Cutting a C₁₆H₁₂ hydrocarbon with three hexagons into fragments: lower bounds in the extended Hubbard model

The molecule is C₁₆H₁₂, with the SMILES C=C1C=CC2=CC3=CC(=C)C=CC3=CC2=C1. Its 16 carbons, numbered in that order, have one π orbital each, and the 18 bonds are 1–2–…–10, 11–12–13–14–15–16, 2–16, 5–15, 7–13 and 9–11. The Hamiltonian is H = −t Σ hᵢⱼ + U Σ nᵢ↑nᵢ↓ + V Σ (nᵢ − 1)(nⱼ − 1), where hᵢⱼ = Σσ (c†ᵢσ cⱼσ + h.c.) hops along a bond. Here t = 1, U = 4 and V = 1 on the bonds, so energies are in units of t.

We bound E₀, the lowest energy of this finite lattice model with 16 π electrons, using interacting pieces of at most six atoms.

Bounds are rounded outwards (lower ones down, upper ones up). Gaps and percentages come from the printed numbers.

From above, the best determinant found, which breaks spin symmetry with |n↑ − n↓| up to 0.84, gives −10.139 and a matrix-product state of bond dimension 200 gives E₀ ≤ −11.569, with a hopping energy of −18.2. For a lower bound, put xᵢ = nᵢ − 1 and qᵢ = xᵢ²/2. Since Σxᵢ = 0, the on-site terms equal 4Σqᵢ. If H is cut into pieces, E₀ is at least the sum of their lowest eigenvalues, each taken over all electron numbers N and spins S (Anderson's bound).

Start with the stars (an atom and its neighbours). A piece that lies inside a larger one is dropped. Each term is shared equally among those of the 14 pieces that contain it. Like pieces share a row.

piece | how many | N, S | energy ≥
−h₁₂ − (1/2)(h₂₃ + h₂,₁₆) + 4q₁ + (4/3)(q₂ + q₃ + q₁₆) + x₁x₂ + (1/2)(x₂x₃ + x₂x₁₆) | 2 | 4, 1 | −1.675
−(1/2)(h₂₃ + h₃₄) + (4/3)(q₂ + q₃ + q₄) + (1/2)(x₂x₃ + x₃x₄) | 2 | 3, 1/2 | −0.956
−(1/2)(h₂,₁₆ + h₁₅,₁₆) + (4/3)(q₂ + q₁₆) + q₁₅ + (1/2)(x₂x₁₆ + x₁₅x₁₆) | 4 | 3, 1/2 | −0.995
−(1/2)(h₄₅ + h₅₆ + h₅,₁₅) + (4/3)(q₄ + q₆) + q₅ + q₁₅ + (1/2)(x₄x₅ + x₅x₆ + x₅x₁₅) | 4 | 4, 1 | −1.313
−(1/2)(h₅₆ + h₆₇) + q₅ + q₇ + (4/3)q₆ + (1/2)(x₅x₆ + x₆x₇) | 2 | 3, 1/2 | −1.033

So E₀ ≥ −2×1.675 − 2×0.956 − 4×0.995 − 4×1.313 − 2×1.033 = −16.560. The pieces' ground states disagree: ⟨h₂₃⟩ is 0.75 in {1, 2, 3, 16} but 1.31 in {2, 3, 4} (the symmetry-averaged trial state has 0.81), and ⟨q₈⟩ is 0.050 in {8, 9, 10, 11} but 0.191 in {7, 8, 9} (the trial state has 0.125). Moving a little of a term to the piece where it contributes the higher energy raises the sum.

The next table tunes the shares, then adds a free-electron piece that spans the whole graph (its minimum is −Σ|one-electron levels|), and then lets overlapping pieces trade terms Sᵢ·Sⱼ, xᵢxⱼ and longer hops that cancel in the sum. A linking piece is a bond that those rings miss, with its neighbours if that makes at most six.

pieces | how many | atoms in each | equal | tuned | free piece | trades | gap/hopping energy | seconds
bonds | 18 | 2 | −29.81 | −29.68 | −19.28 | −19.28 | 42% | 1.0
stars | 14 | 3–4 | −16.56 | −13.83 | −13.83 | −13.71 | 12% | 1.6
connected triples | 26 | 3 | −18.83 | −16.71 | −15.78 | −15.73 | 23% | 5.4
hexagons with linking pieces | 5 | 4–6 | −15.65 | −14.53 | −14.28 | −13.98 | 13% | 8.1
connected sets of four | 40 | 4 | −18.33 | −13.75 | −13.75 | −13.19 | 8.9% | 20
bonds with all their neighbours | 16 | 4–6 | −16.07 | −13.22 | −13.22 | −12.63 | 5.8% | 20

For the bonds with all their neighbours, the three steps remove 63%, 0% and 13% of the equal shares' gap. The stars end above the hexagons with linking pieces, although the latter have up to six atoms.

Here is a whole certificate on the bonds with all their neighbours, with the shares from the column “tuned” rounded. Four pieces are left with no terms. Copies are images under the twofold symmetry of H. A piece's slack is its mean in the symmetry-averaged trial state less its bound.

piece | copies | N, S | energy ≥ | slack
−0.5h₁₂ − 0.65h₂₃ − 0.4h₂,₁₆ − 0.45h₃₄ + 2.2q₁ + 2.1q₂ + 3.05q₃ + 0.4q₄ + 0.05q₁₆ + 0.65x₁x₂ + 0.8x₂x₃ + 0.05x₂x₁₆ + 0.45x₃x₄ | 2 | 5, 1/2 | −1.467 | 0.124
−0.5h₁₂ − 0.35h₂₃ − 0.6h₂,₁₆ − 0.15h₁₅,₁₆ + 1.8q₁ + 1.85q₂ + 0.3q₃ − 0.15q₁₅ + 2.35q₁₆ + 0.35(x₁x₂ + x₁₅x₁₆) + 0.2x₂x₃ + 0.6x₂x₁₆ | 2 | 5, 1/2 | −1.119 | 0.118
−0.15h₅,₁₅ − 0.25h₁₄,₁₅ − 0.3h₁₅,₁₆ + 0.05(q₂ + q₁₄) + 1.15q₁₅ + 1.05q₁₆ + 0.35x₂x₁₆ + 0.15(x₅x₁₅ + x₁₄x₁₅ + x₁₅x₁₆) | 2 | tie, 4 to 6 electrons | −0.529 | 0.091
−0.55h₃₄ − 0.9h₄₅ − 0.65h₅₆ − 0.4h₅,₁₅ + 0.65q₃ + 3.6q₄ + 3.45q₅ + 0.85q₆ − 0.05q₁₅ + 0.55x₃x₄ + 0.95x₄x₅ + 0.5x₅x₆ + 0.4x₅x₁₅ | 2 | 4, 0 or 6, 0 | −1.891 | 0.256
−0.1(h₄₅ + h₅,₁₅) − 0.15h₅₆ + 0.5(q₅ + q₆) + 0.05q₇ + 0.05(x₄x₅ + x₅x₆ + x₅x₁₅) + 0.15x₆x₇ | 2 | tie, 4 to 6 electrons | −0.268 | 0.050
−0.2h₅₆ − 0.75h₆₇ − 0.55h₇₈ − 0.35h₇,₁₃ + 0.1q₅ + 2.6q₆ + 3q₇ + 0.55q₈ − 0.05q₁₃ + 0.45x₅x₆ + 0.7x₆x₇ + 0.5x₇x₈ + 0.4x₇x₁₃ | 2 | 4, 0 or 6, 0 | −1.378 | 0.228

So E₀ ≥ −2×1.467 − 2×1.119 − 2×0.529 − 2×1.891 − 2×0.268 − 2×1.378 = −13.304. The slacks of all copies add up to 1.734, which is this certificate's gap up to rounding, and 30% of that lies in the piece on {3, 4, 5, 6, 15} and its image. The best entry in the table of all the cuts gives −12.63 ≤ E₀ ≤ −11.569.